Beyond T2 with three-electron density matrices: nitrous oxide (N₂O), (8e, 8o)

The model geometry is linear, with these bond lengths in Å: N1–N2 1.13; N2–O 1.17. H is the Coulomb Hamiltonian of 8 electrons in the 8 natural orbitals of a ¹A₁ CASSCF/STO-3G solution, with 7 inner orbitals (5 a₁, 1 b₁, 1 b₂) kept full. This finite model is defined by its integrals in double precision, and its lower bounds say nothing about the continuum.

Orbitals (C2v labels; main atomic weights):
1 (a₁): σ(N1–N2, N2–O); N2 2s 44%, O 2p 34%
2 (a₁): σ(N1–N2, N2–O); N2 2p 40%, N1 2p 36%
3 (b₁), 4 (b₂): mixed π; N1 2p 53%, O 2p 30%
5 (b₁), 6 (b₂): π*(N1–N2, N2–O); N1 2p 44%, N2 2p 39%
7 (a₁): σ*(N1–N2, N2–O); N2 2s 45%, N1 2p 24%, O 2p 22%
8 (a₁): σ*(N1–N2, N2–O); N2 2p 44%, O 2p 21%, N1 2p 15%

The determinant Φ with occupations |22220000⟩ lies at −181.1856 hartree. E is H's lowest singlet eigenvalue, in millihartree (mEh) from there, and −E will be called the correlation energy. How much of the gap that the two-electron conditions leave do the four three-electron conditions close, and which of them matter?

Energy bounds are rounded outwards (lower ones down, upper ones up). The gaps and percentages that follow come from the printed numbers, except the last sentence's shares, which are rounded to add up to 100%.

⟨H⟩ is linear in the one- and two-electron density matrices (the moments), so its minimum under conditions that every state obeys is a lower bound, here certified in interval arithmetic. The minimizing moments are called the optimum. With annihilators a, occupations n = a†a and their total N, ⟨B†B⟩ ≥ 0 for any linear combination B of monomials aa (D), a†a† (Q) or a†a (G). For aaa (T1) or a†aa (T2), the three-electron terms cancel in ⟨B†B + BB†⟩ ≥ 0. The moments are spin-invariant, and obey the sum rules ⟨X(N − 8)⟩ = ⟨XS_z⟩ = 0 for X = 1 or a†a.

Full CI (492 ¹A₁ functions) gives a state Ψ with the leading weights |22220000⟩ 0.897, |22111100⟩ 0.028, |22022000⟩ 0.023, |22200200⟩ 0.023, |21121010⟩ 0.0054, |21210110⟩ 0.0054. Ψ proves E ≤ −168.6165 and is numerically exact, so a lower bound's gap to that is its own slack. With two-electron moments alone:
conditions | E ≥ | gap | gap over −E | seconds
DQG | −184.78 | 16.1635 | 9.6% | 0.1
DQG+T1 | −176.89 | 8.2735 | 4.9% | 0.3
DQG+T1+T2 | −170.345 | 1.7285 | 1.0% | 1.9

T1 and T2 each ask only that a sum of two squares be positive. With three-electron moments as further unknowns, each square can be held positive alone: ⟨B†B⟩ ≥ 0 for B of type aaa (D3) and a†a†a† (Q3), which add up to T1, and a†aa (E3) and a†a†a (F3), which add up to T2. The sum rules, now also with X = a†a†aa, tie the 56 electron triples to the 28 pairs. The unknowns grow from 352 to 4,488, and the new conditions are matrices of these sizes, by spatial symmetry.
operators | a₁ | a₂ | b₁ | b₂
D3, Q3, spin 1/2 | 52 | 32 | 42 | 42
D3, Q3, spin 3/2 | 12 | 16 | 14 | 14
E3, F3, spin 1/2 | 160 | 96 | 128 | 128
E3, F3, spin 3/2 | 64 | 48 | 56 | 56

Each line below adds some of them to DQG+T1+T2. An eigenvalue is the least value of a condition's mean square over B with coefficients of norm 1, and the last column has those below −10⁻⁵ of the conditions left out, at the optimum found. That optimum is uncertified. Its three-electron moments do not enter ⟨H⟩ and need not be unique, so one violated inequality can sometimes be mended at no cost, even where the whole condition cannot.
added | E ≥ | gap over −E | share of the DQG+T1+T2 gap closed | seconds | eigenvalues
D3 and Q3 | −170.345 | 1.0% | 0% | 46 | E3 −0.014, F3 −0.015
E3 | −168.952 | 0.20% | 81% | 51 | D3 −0.00001, Q3 −0.00050, F3 −0.00095
F3 | −168.930 | 0.19% | 82% | 50 | D3 −0.00039, Q3 −0.00005, E3 −0.00071
E3 and F3 | −168.7793 | 0.097% | 91% | 56 | D3 −0.00002, Q3 −0.00001
all four | −168.7786 | 0.096% | 91% | 59 | –

With D3 and Q3, the optimum violates F3, for example on orbitals 1, 2 [σ(N1–N2, N2–O)] and 7, 8 [σ*(N1–N2, N2–O)]. Take B₁ = a†₇↑a†₈↑a₂↓ and B₂ = a†₁↑a†₂↑a₂↓.
rounded mean of | Ψ | optimum
B₁†B₁ = n₂↓(1−n₇↑)(1−n₈↑) = n₂↓ − n₂↓n₇↑ − n₂↓n₈↑ + n₂↓n₇↑n₈↑ | 0.97703 | 0.97700
B₂†B₂ = (1−n₁↑)(1−n₂↑)n₂↓ | 0.00025 | 0.00019
B₁†B₂ = n₂↓a†₁↑a†₂↑a₈↑a₇↑ | −0.01500 | −0.01543
In the last column the cross term's size exceeds the Cauchy–Schwarz limit √(0.97700×0.00019) = 0.01362. For B = B₁ + 50B₂, ⟨B†B⟩ = 0.97700 + 2500×0.00019 − 100×0.01543 = −0.09100, against 0.10203 in Ψ. T2 lets this pass, because the optimum's ⟨BB†⟩ is about 17, which makes up for it. Imposing this 2×2 block alone gains next to nothing.

With E3, the optimum violates F3, for example on orbitals 1 [σ(N1–N2, N2–O)], 3 [mixed π], 5 [π*(N1–N2, N2–O)] and 7 [σ*(N1–N2, N2–O)]. Take B₁ = a†₅↑a†₇↑a₃↓, B₂ = a†₁↑a†₅↑a₅↓ and B₃ = a†₁↑a†₃↑a₃↓.
rounded mean of | Ψ | optimum
B₁†B₁ = n₃↓(1−n₅↑)(1−n₇↑) = n₃↓ − n₃↓n₅↑ − n₃↓n₇↑ + n₃↓n₅↑n₇↑ | 0.928965 | 0.928549
B₂†B₂ = (1−n₁↑)(1−n₅↑)n₅↓ | 0.000319 | 0.000282
B₃†B₃ = (1−n₁↑)(1−n₃↑)n₃↓ | 0.000176 | 0.000079
B₁†B₂ = −(1−n₅↑)a†₁↑a†₃↓a₇↑a₅↓ | 0.012725 | 0.012788
B₁†B₃ = n₃↓a†₁↑a†₃↑a₇↑a₅↑ | 0.002422 | 0.002536
B₂†B₃ = (1−n₁↑)a†₃↑a†₅↓a₅↑a₃↓ | −0.000104 | −0.000073
For B = B₁ − 47B₂ − 55B₃, the last column gives ⟨B†B⟩ = 0.928549 + 2209×0.000282 + 3025×0.000079 − 94×0.012788 − 110×0.002536 − 5170×0.000073 = −0.067980, against 0.165786 in Ψ. T2 lets this pass, because the optimum's ⟨BB†⟩ is about 18, which makes up for it. Imposing this 3×3 block alone gains next to nothing.

With F3, the optimum violates E3, for example on orbitals 1, 2 [σ(N1–N2, N2–O)], 5 [π*(N1–N2, N2–O)] and 7, 8 [σ*(N1–N2, N2–O)]. Take B₁ = a†₅↓a₂↑a₁↑ and B₂ = a†₅↓a₈↑a₇↑.
rounded mean of | Ψ | optimum
B₁†B₁ = n₁↑n₂↑(1−n₅↓) = n₁↑n₂↑ − n₁↑n₂↑n₅↓ | 0.940842 | 0.940444
B₂†B₂ = (1−n₅↓)n₇↑n₈↑ | 0.000253 | 0.000213
B₁†B₂ = (1−n₅↓)a†₁↑a†₂↑a₈↑a₇↑ | −0.014643 | −0.014714
In the last column the cross term's size exceeds the Cauchy–Schwarz limit √(0.940444×0.000213) = 0.014153. For B = B₁ + 55B₂, ⟨B†B⟩ = 0.940444 + 3025×0.000213 − 110×0.014714 = −0.033771, against 0.095437 in Ψ. T2 lets this pass, because the optimum's ⟨BB†⟩ is about 130, which makes up for it. Imposing this 2×2 block alone gains next to nothing.

The optima can be compared with Ψ. In this selection, n with no arrow counts both spins, and S is an orbital's spin.
rounded mean of | Ψ | all four | DQG+T1+T2 | DQG
n₁ | 1.989 | 1.989 | 1.988 | 1.983
n₂ | 1.977 | 1.977 | 1.977 | 1.975
n₃, n₄ | 1.908 | 1.907 | 1.905 | 1.896
n₅, n₆ | 0.093 | 0.093 | 0.096 | 0.105
n₇ | 0.025 | 0.025 | 0.025 | 0.028
n₈ | 0.008 | 0.008 | 0.008 | 0.012
a†₅↑a†₅↓a₃↓a₃↑ | −0.156 | −0.157 | −0.159 | −0.165
a†₇↑a†₇↓a₂↓a₂↑ | −0.040 | −0.040 | −0.041 | −0.046
a†₇↑a†₇↓a₁↓a₁↑ | −0.035 | −0.035 | −0.035 | −0.030
S₃·S₅ | −0.022 | −0.021 | −0.021 | −0.023
S₃·S₄ | −0.011 | −0.011 | −0.012 | −0.019

So −168.7786 ≤ E ≤ −168.6165. The three-electron conditions divide the gap by about 1.7285/0.1621 = 11, for 31 times the run time. What is left is the sum of the certificate's squares in Ψ. In the one found, before rounding, F3 holds 51%, E3 holds 48% and the others 1%.